A two-dimensional exciton moving across a magnetic field

An electron and a hole with mass ratio m_h/m_e = 7 have pseudomomentum K = 2 across a field B = 4, which puts their guiding centres K/B = 0.5 apart. In units with reduced mass and Coulomb coupling 1, their relative motion has H = ½(p + A)² + 0.875(x − 0.5)² + 0.875y² − 1/r, with A = (−1.5y, 1.5x). Enclose E, the lowest level, in the 2D continuum.

Bounds, including intermediate ones, are rounded outwards (lower ones down, upper ones up). Gaps and percentages come from the printed numbers.

Expanded, H = H₀ − 1/r with H₀ = ½p² + 2r² − 0.875x + 1.5L_z + 7/32. Its normal modes have Ω⁴ − 12.5Ω² + 3.0625 = 0, or Ω = 0.5 and 3.5. So its spectrum starts at E₀ = 2.

By the diamagnetic inequality, 0.445(p + A)² − 1/r ≥ −2/0.89. The rest of H is at least 0.468, so E ≥ −1.780. Giving 0.185p² to the attraction puts its level n = 1/2 at −2/0.37. Then H₀ − 0.185p² has Ω⁴ − 9.54Ω² + 0.0729 = 0, or Ω = 0.08745 and 3.087; and a classical minimum of −259/384, so it's at least 0.912. Together, E ≥ −4.494. From above, the trial function e^(−λr) with n, m = 1/2, 0 has ⟨H⟩ = 0.5λ² − 2λ + 7/32 + 3/λ², and λ = 2.4 gives E ≤ −1.180.

To prove E ≥ ε, show that H − ε has no negative eigenvalue. For a share t of the kinetic energy, write H − ε = [t(p² + λ²)/2 − 1/r] + W. The bracket is diagonal in the Sturmians, which are Coulomb functions with the common exponent λ and ⟨1/r⟩ = 1. Its entries are tλn − 1, with n = radial nodes + |m| + ½, so only the first few are negative. If W ≥ 0, then W ≥ WP(PWP)⁻¹PW for any projector P (Aronszajn), and with P on a few Sturmians that leaves a finite matrix. For one function φ, with w = ⟨s, Wφ⟩ on each Sturmian s, the determinant changes sign, so that one negative eigenvalue is lifted, if ⟨φ, Wφ⟩ + Σw²/(tλn − 1) < 0. Sturmians left out of a table have w = 0.

Take t = 0.4, λ = 2.5 and ε = −1.55. Then H₀ − 0.2p² has Ω⁴ − 9.3Ω² + 0.0225 = 0, or Ω = 0.049193 and 3.0492; and a classical minimum of −1.3125, so it's at least 0.23669. That is at least ε + tλ²/2 = −0.3, so W ≥ 0. For the single Sturmian φ with n, m = 1/2, 0, which L_z annihilates,
  Wφ = [0.75/r − 1.35625 + 2r² − 0.875x]φ.
The table has each operator's element between s and φ at λ = 1. By scaling, w is their sum with the weights −1.35625/2.5 = −0.5425, 2/2.5³ = 0.128 and −0.875/2.5² = −0.14, plus 0.75 for s = φ.
s (n, m) | overlap | r² | x | w | tλn − 1 | w²/(tλn − 1)
1/2, 0 | 1/2 | 3/4 | 0 | 0.57475 | −0.5 | −0.66068
3/2, 0 | −1/2 | −9/4 | 0 | −0.016750 | 0.5 | 5.61e-4
3/2, 1 | 0 | 0 | 3√2/8 | −0.074246 | 0.5 | 0.011025
3/2, −1 | 0 | 0 | 3√2/8 | −0.074246 | 0.5 | 0.011025
5/2, 0 | 0 | 9/4 | 0 | 0.28800 | 1.5 | 0.055296
5/2, 1 | 0 | 0 | −√6/8 | 0.042866 | 1.5 | 0.00122
5/2, −1 | 0 | 0 | −√6/8 | 0.042866 | 1.5 | 0.00122
7/2, 0 | 0 | −3/4 | 0 | −0.096000 | 2.5 | 0.00369
The last column and ⟨φ, Wφ⟩ = 0.57475 add up to −0.0019 < 0. That lifts the bracket's only negative entry, so E ≥ −1.55.

A mixture φ = Σ c·s does better, at t = 0.23, λ = 5 and ε = −1.3. Then H₀ − 0.115p² has Ω⁴ − 10.66Ω² + 0.6889 = 0, or Ω = 0.2550 and 3.255; and a classical minimum of −0.1364, so it's at least 1.6186. That covers ε + tλ²/2 = 1.575. With ⟨X⟩ for ⟨s, Xφ⟩ at λ = 5,
  w = ⟨s, Wφ⟩ = 3.85·n·c − 10.98125⟨1⟩ + 2⟨r²⟩ − 0.875⟨x⟩, as L_z annihilates φ.
s (n, m) | c | ⟨1⟩ | ⟨r²⟩ | ⟨x⟩ | w | tλn − 1 | w²/(tλn − 1)
1/2, 0 | 15 | 2.000 | 0.1980 | 0 | 7.309 | −0.425 | −125.7
3/2, 0 | −5 | −3.200 | −0.7860 | 0 | 4.693 | 0.725 | 30.38
3/2, 1 | 0 | 0 | 0 | 0.7000 | −0.6125 | 0.725 | 0.52
3/2, −1 | 0 | 0 | 0 | 0.7000 | −0.6125 | 0.725 | 0.52
5/2, 0 | 1 | 1.500 | 1.230 | 0 | −4.387 | 1.875 | 10.26
5/2, 1 | 0 | 0 | 0 | −0.7961 | 0.6966 | 1.875 | 0.26
5/2, −1 | 0 | 0 | 0 | −0.7961 | 0.6966 | 1.875 | 0.26
7/2, 0 | 0 | −0.3000 | −0.9540 | 0 | 1.386 | 3.025 | 0.64
7/2, 1 | 0 | 0 | 0 | 0.3637 | −0.3182 | 3.025 | 0.033
7/2, −1 | 0 | 0 | 0 | 0.3637 | −0.3182 | 3.025 | 0.033
9/2, 0 | 0 | 0 | 0.3720 | 0 | 0.7440 | 4.175 | 0.13
9/2, 1 | 0 | 0 | 0 | −0.06708 | 0.05870 | 4.175 | 8.3e-4
9/2, −1 | 0 | 0 | 0 | −0.06708 | 0.05870 | 4.175 | 8.3e-4
11/2, 0 | 0 | 0 | −0.06000 | 0 | −0.1200 | 5.325 | 0.0027
Here Σ cw = 81.78 and the last column sums to −82.66. Their total is negative, so E ≥ −1.3.

Now P takes all Sturmians with n ≤ N. The upper bound is Rayleigh–Ritz's in the same shells, with its own λ, and both are checked in interval arithmetic.
N | functions | λ | t | lower | upper | gap/binding | seconds, given λ
1/2 | 1 | 2.6 | 0.4 | −1.49 | −1.180 | 0.095 | 0.02
3/2 | 4 | 3.5 | 0.36 | −1.289 | −1.246 | 0.013 | 0.01
5/2 | 9 | 4 | 0.32 | −1.2730 | −1.2591 | 0.0043 | 0.01
9/2 | 25 | 4 | 0.32 | −1.26419 | −1.26372 | 1.4e-4 | 0.02
13/2 | 49 | 5 | 0.23 | −1.263860 | −1.2638361 | 7.3e-6 | 0.02
19/2 | 100 | 6 | 0.16 | −1.26384144 | −1.26384130 | 4.3e-8 | 0.03
The binding energy obeys 3.26384130 ≤ E₀ − E ≤ 3.26384144, and relative gaps use its lower end. The earlier lower bounds fall short of the best upper one by 16% (diamagnetic inequality), 99.0% (shared kinetic energy), 8.8% (one-function projection) and 1.1% (mixture).

Perturbation theory from −2 adds 0.96875 at first order, and −159/256 (|m| = 0) and −0.06281 (|m| = 1) at second order. Its total, −1.715, is below the best lower bound by 14% of the binding energy.

Keeping only the lowest angular momenta, at N = 9/2 and the same λ, with t searched afresh:
max abs(m) | its weight in ψ at N = 19/2 (uncertified) | lower | upper
0 | 0.9927 | −1.280 | −1.240
1 | 0.0072 | −1.26426 | −1.26347
2 | 7.3e-5 | −1.26419 | −1.26371
3 | 1.0e-6 | −1.26419 | −1.26372

The best Ritz function's moments (uncertified), with the first trial's in brackets, are ⟨1/r⟩ ≈ 4.64 (4.80), ⟨x²⟩ ≈ 0.117 (0.130), ⟨y²⟩ ≈ 0.111 (0.130), ⟨x⟩ ≈ 0.0533 (0) and ⟨L_z⟩ ≈ −0.00479 (0).

Varying K/B, which leaves E₀ the same:
K/B | binding at least | at most
0.05 | 3.4575 | 3.4577
0.3 | 3.3890 | 3.3891
0.5 | 3.2638 | 3.2639
0.65 | 3.1291 | 3.1292

The lowest level of H + gx is concave in g, and its slope is the mean ⟨x⟩. So the chords between lower bounds at ±g and E ≤ −1.26384130 enclose that mean.
g | lower at g | lower at −g | mean ≥ | ≤
0.3 | −1.25069176 | −1.28281009 | 0.043 | 0.064
0.03 | −1.26227037 | −1.26547058 | 0.0523 | 0.0544
0.003 | −1.26368173 | −1.26400174 | 0.05319 | 0.05348
The exciton's velocity is dE/dK = 0.4375·(0.5 − ⟨x⟩), so 0.19535 ≤ dE/dK ≤ 0.19548, against 7/32 without the field.